Moments of a positive wave function for a sextic potential in three dimensions

(a) A particle in three dimensions has H = −∇² + V with V = r⁶/4 + r⁴ + 4r² (ħ²/2m = 1). E₀ is its lowest energy with angular momentum ℓ = 1. Enclose E₀ by the method of Handy and Bessis, with no trial state.
(b) As in (a), with ℓ = 2.
(c) As in (a), with ℓ = 3.

Bounds are rounded outwards (lower ones down, upper ones up). Gaps and percentages come from the rounded numbers as printed.

(a) Writing ψ = rYf(r), with Y a spherical harmonic, makes f a radial function in 5 dimensions, with ∇²f = f″ + 4f′/r and weight r⁴.

The lowest eigenfunction f is positive, so μₙ = (r²ⁿ e^(−r⁴/8 − r²/2), f) are moments of a positive measure; set μ₀ = 1. Moving H onto the test function gives Eμₙ = (H(r²ⁿ e^(−r⁴/8 − r²/2)), f), which fixes each next moment.

Eμ₀ = 5μ₀ + 13μ₁/2 gives μ₁ = (2E − 10)/13. Now μ₁ ≥ 0, that is E ≥ 5.

Eμ₁ = −10μ₀ + 9μ₁ + 17μ₂/2 gives μ₂ = (4E² − 56E + 440)/221. By Cauchy–Schwarz, μ₀μ₂ − μ₁² ≥ 0, that is −4E² − 12E + 1005 ≥ 0. Its real zeros are near −17.4 and 14.422. It is negative for E ≥ 14.5, so E₀ < 14.5.

Eμ₂ = −28μ₁ + 13μ₂ + 21μ₃/2 gives μ₃ = (8E³ − 216E² + 4240E − 20960)/4641. By Cauchy–Schwarz, μ₁μ₃ − μ₂² ≥ 0, that is −4E⁴ + 44E³ + 2569E² − 24910E − 31400 ≥ 0. Its real zeros are near −24.7, −1.13, 10.791 and 26.0. It is negative on [5, 10.7], so E₀ > 10.7.

So 10.7 ≤ E₀ ≤ 14.5, a gap of 31% of the height above the bottom of the well. Numerically (uncertified) E₀ ≈ 12.09. On the same scale the lower bounds 5.0 and 10.7 miss it by 59% and 11%, and the upper by 20%.

(b) Writing ψ = r²Yf(r), with Y a spherical harmonic, makes f a radial function in 7 dimensions, with ∇²f = f″ + 6f′/r and weight r⁶.

Eμ₀ = 7μ₀ + 15μ₁/2 gives μ₁ = (2E − 14)/15. Now μ₁ ≥ 0, that is E ≥ 7.

Eμ₁ = −14μ₀ + 11μ₁ + 19μ₂/2 gives μ₂ = (4E² − 72E + 728)/285. By Cauchy–Schwarz, μ₀μ₂ − μ₁² ≥ 0, that is −4E² − 4E + 1799 ≥ 0. Its real zeros are near −21.7 and 20.713. It is negative for E ≥ 20.8, so E₀ < 20.8.

Eμ₂ = −36μ₁ + 15μ₂ + 23μ₃/2 gives μ₃ = (8E³ − 264E² + 6352E − 40992)/6555. By Cauchy–Schwarz, μ₁μ₃ − μ₂² ≥ 0, that is −4E⁴ + 68E³ + 3651E² − 52262E − 80360 ≥ 0. Its real zeros are near −29.1, −1.40, 15.319 and 32.1. It is negative on [7, 15.3], so E₀ > 15.3.

So 15.3 ≤ E₀ ≤ 20.8, a gap of 31% of the height above the bottom of the well. Numerically (uncertified) E₀ ≈ 17.65. On the same scale the lower bounds 7.0 and 15.3 miss it by 60% and 13%, and the upper by 18%.

(c) Writing ψ = r³Yf(r), with Y a spherical harmonic, makes f a radial function in 9 dimensions, with ∇²f = f″ + 8f′/r and weight r⁸.

Eμ₀ = 9μ₀ + 17μ₁/2 gives μ₁ = (2E − 18)/17. Now μ₁ ≥ 0, that is E ≥ 9.

Eμ₁ = −18μ₀ + 13μ₁ + 21μ₂/2 gives μ₂ = (4E² − 88E + 1080)/357. By Cauchy–Schwarz, μ₀μ₂ − μ₁² ≥ 0, that is −4E² + 4E + 2889 ≥ 0. Its real zeros are near −26.4 and 27.379. It is negative for E ≥ 27.4, so E₀ < 27.4.

Eμ₂ = −44μ₁ + 17μ₂ + 25μ₃/2 gives μ₃ = (8E³ − 312E² + 8848E − 69984)/8925. By Cauchy–Schwarz, μ₁μ₃ − μ₂² ≥ 0, that is −4E⁴ + 92E³ + 4997E² − 95742E − 169128 ≥ 0. Its real zeros are near −33.8, −1.63, 19.875 and 38.6. It is negative on [9, 19.8], so E₀ > 19.8.

So 19.8 ≤ E₀ ≤ 27.4, a gap of 32% of the height above the bottom of the well. Numerically (uncertified) E₀ ≈ 23.58. On the same scale the lower bounds 9.0 and 19.8 miss it by 62% and 16%, and the upper by 16%.